Bounds on the spin states of two spin-3/2 ions joined by a ligand at 150°

The cluster has eight orbitals and 10 electrons, with model parameters in eV:
- ions A and B: orbitals d₁, d₂ and d₃ at ε = −16; U = 8, J = 1
- ligand L: orbitals x and y at ε = −8; U = 4, J = 0.8
Each atom has Σ εᵢnᵢ + U Σ nᵢ↑nᵢ↓, plus Kanamori's (U − 5J/2)nᵢnⱼ − 2J Sᵢ·Sⱼ + J(c†ᵢ↑c†ᵢ↓cⱼ↓cⱼ↑ + h.c.) for each pair of its orbitals. The hopping −t Σσ (c†ᵢσ cⱼσ + h.c.) has t = 1.45 for A(d₁)–L(x); t = −1.45 for B(d₁)–L(x); t = 0.39 for A(d₁)–L(y) and B(d₁)–L(y).

E(S) is this finite model's lowest energy with total spin S, measured from −82 eV, the rounded minimum without hopping. Which spin is lowest, and how much of the Hilbert space does a proof need?

Bounds are rounded outwards (lower ones down, upper ones up, after a tiny safety margin that can shift even round values). Unless stated otherwise, differences and percentages come from the printed numbers.

Write n(s) for an atom with n electrons and spin s. The atomic multiplets used below are
- A and B: 2(1) at −27; 2(0) at −25; 3(3/2) at −33; 3(1/2) at −30; 4(1) at −29; 4(0) at −27
- L: 2(1) at −14.4; 2(0) at −12.8 and −11.2; 3(1/2) at −16; 4(0) at −16

Sort the states of spin S into classes by the multiplet on each atom, merging classes that differ by a symmetry of the bond pattern. If a state's parts have lengths xₖ, then ⟨H⟩ ≥ Σ fₖxₖ² − 2Σ τₖₗxₖxₗ, where fₖ is class k's atomic energy and τₖₗ, for l < k, is the norm of the hopping between two classes. So this comparison matrix's lowest eigenvalue bounds E(S) from below. H also conserves the parity of the electron count in each of {A(d₁), L(x), L(y), B(d₁)}, A(d₂), A(d₃), B(d₂) and B(d₃), so each parity sector can have its own matrix, and E(S) is at least the least of their bounds. Numerically a lowest state lies in (even, odd, odd, odd, odd) for S = 0 and 3. There the matrix has 13 classes for S = 0 and three classes for S = 3.

class | A L B | f | τ to earlier rows, S = 0 | τ to earlier rows, S = 3 | x² at the bound, S = 0 | true weight
1 | 3(3/2) 4(0) 3(3/2) | 0 | – | – | 0.775 | 0.798
2 | 4(1) 3(1/2) 3(3/2) | 4 | 2.12 to 1 | 2.12 to 1 | 0.204 | 0.190
3 | 3(1/2) 4(0) 3(1/2) | 6 | – | no such state | 0.0003 | 0.00005
4 | 4(1) 3(1/2) 3(1/2) | 7 | 2.12 to 3 | no such state | 0.002 | 0.0008
5 | 4(0) 3(1/2) 3(1/2) | 9 | 2.12 to 3 | no such state | 0.00002 | <10⁻⁵
6 | 4(1) 2(1) 4(1) | 9.6 | 1.23 to 2, 1.73 to 4 | 2.12 to 2 | 0.004 | 0.0006
7 | 4(1) 4(0) 2(1) | 10 | 1.73 to 2, 1.23 to 4 | no such state | 0.006 | 0.004
8 | 4(1) 2(0) 4(1) | 11.2 | 1.73 to 2, 1.23 to 4 | no such state | 0.005 | 0.004
9 | 4(1) 2(1) 4(0) | 11.6 | 1.50 to 4, 1.50 to 5 | no such state | 0.00004 | <10⁻⁵
10 | 4(1) 2(0) 4(1) | 12.8 | 1.73 to 2, 1.23 to 4 | no such state | 0.004 | 0.003
11 | 4(0) 4(0) 2(0) | 14 | 2.12 to 5 | no such state | <10⁻⁵ | <10⁻⁵
12 | 4(0) 2(0) 4(0) | 15.2 | 2.12 to 5 | no such state | <10⁻⁵ | <10⁻⁵
13 | 4(0) 2(0) 4(0) | 16.8 | 2.12 to 5 | no such state | <10⁻⁵ | <10⁻⁵

With their entries unrounded, the matrices' lowest eigenvalues are at least −1.090 and −0.989. Next, keep all states below a cut in f. Alone they give an upper bound. Keeping their coupling to the rest, whose own block is replaced by floors from its comparison matrix, gives a lower bound. For S = 0 the cuts keep 1, 13, 273 and 561 of 1176 states. The last row is a verified diagonalization, and the others took 19 s in all.

method | E(0) | E(1) | E(2) | E(3)
classes by charge alone | ≥ −1.984 | ≥ −1.983 | ≥ −1.627 | ≥ −1.015
classes by multiplet | ≥ −1.147 | ≥ −1.683 | ≥ −1.585 | ≥ −1.015
classes by multiplet and parity | ≥ −1.090 | ≥ −1.326 | ≥ −1.316 | ≥ −0.989
cut at 1 eV | [−1.090, 0.001] | [−1.326, 0.001] | [−1.316, 0.001] | [−0.989, 0.001]
cut at 6 eV | [−1.090, −0.917] | [−1.326, −0.917] | [−1.077, −0.917] | [−0.936, −0.917]
cut at 10 eV | [−1.036, −0.923] | [−1.021, −0.925] | [−0.988, −0.929] | [−0.936, −0.935]
cut at 16 eV | [−1.036, −1.035] | [−1.021, −1.020] | [−0.988, −0.987] | [−0.936, −0.935]
all states | [−1.0356, −1.0355] | [−1.0202, −1.0201] | [−0.9879, −0.9878] | [−0.9355, −0.9354]

For S = 0 the multiplet bound in the sector shown misses the last row's upper end by 0.0545 eV, or 5.3% of |E(0)|, which measures the gain from hopping. Making the true state's couplings between classes all negative accounts for 0.2% of the unrounded slack; that part is interference around loops of classes. The ground state is a singlet, and the triplet is 15.3 to 15.5 meV higher. Given its upper bound, the rows down to the cut at 10 eV already exclude the other spins shown. Comparing the bounds by multiplet and parity with each other would wrongly favour S = 1. Successive intervals from S = 0 are in the ratio 1 : 2.10 : 3.40, where a Heisenberg coupling gives 1 : 2 : 3 and pure double exchange gives equal ones.

With every hopping scaled, the bound by multiplet and parity and a numerical eigenvector give these brackets.

factor | E(0) | E(1) | E(2) | E(3) | width/|E(0)|
0.25 | [−0.07028, −0.07000] | [−0.0713, −0.0699] | [−0.0714, −0.0696] | [−0.06975, −0.06938] | 0.40%
0.5 | [−0.2791, −0.2749] | [−0.295, −0.273] | [−0.297, −0.270] | [−0.2712, −0.2660] | 1.5%
1.5 | [−2.379, −2.162] | [−3.279, −2.118] | [−3.090, −2.019] | [−1.986, −1.821] | 10%
2 | [−4.085, −3.554] | [−6.768, −3.484] | [−5.292, −3.314] | [−3.147, −2.823] | 15%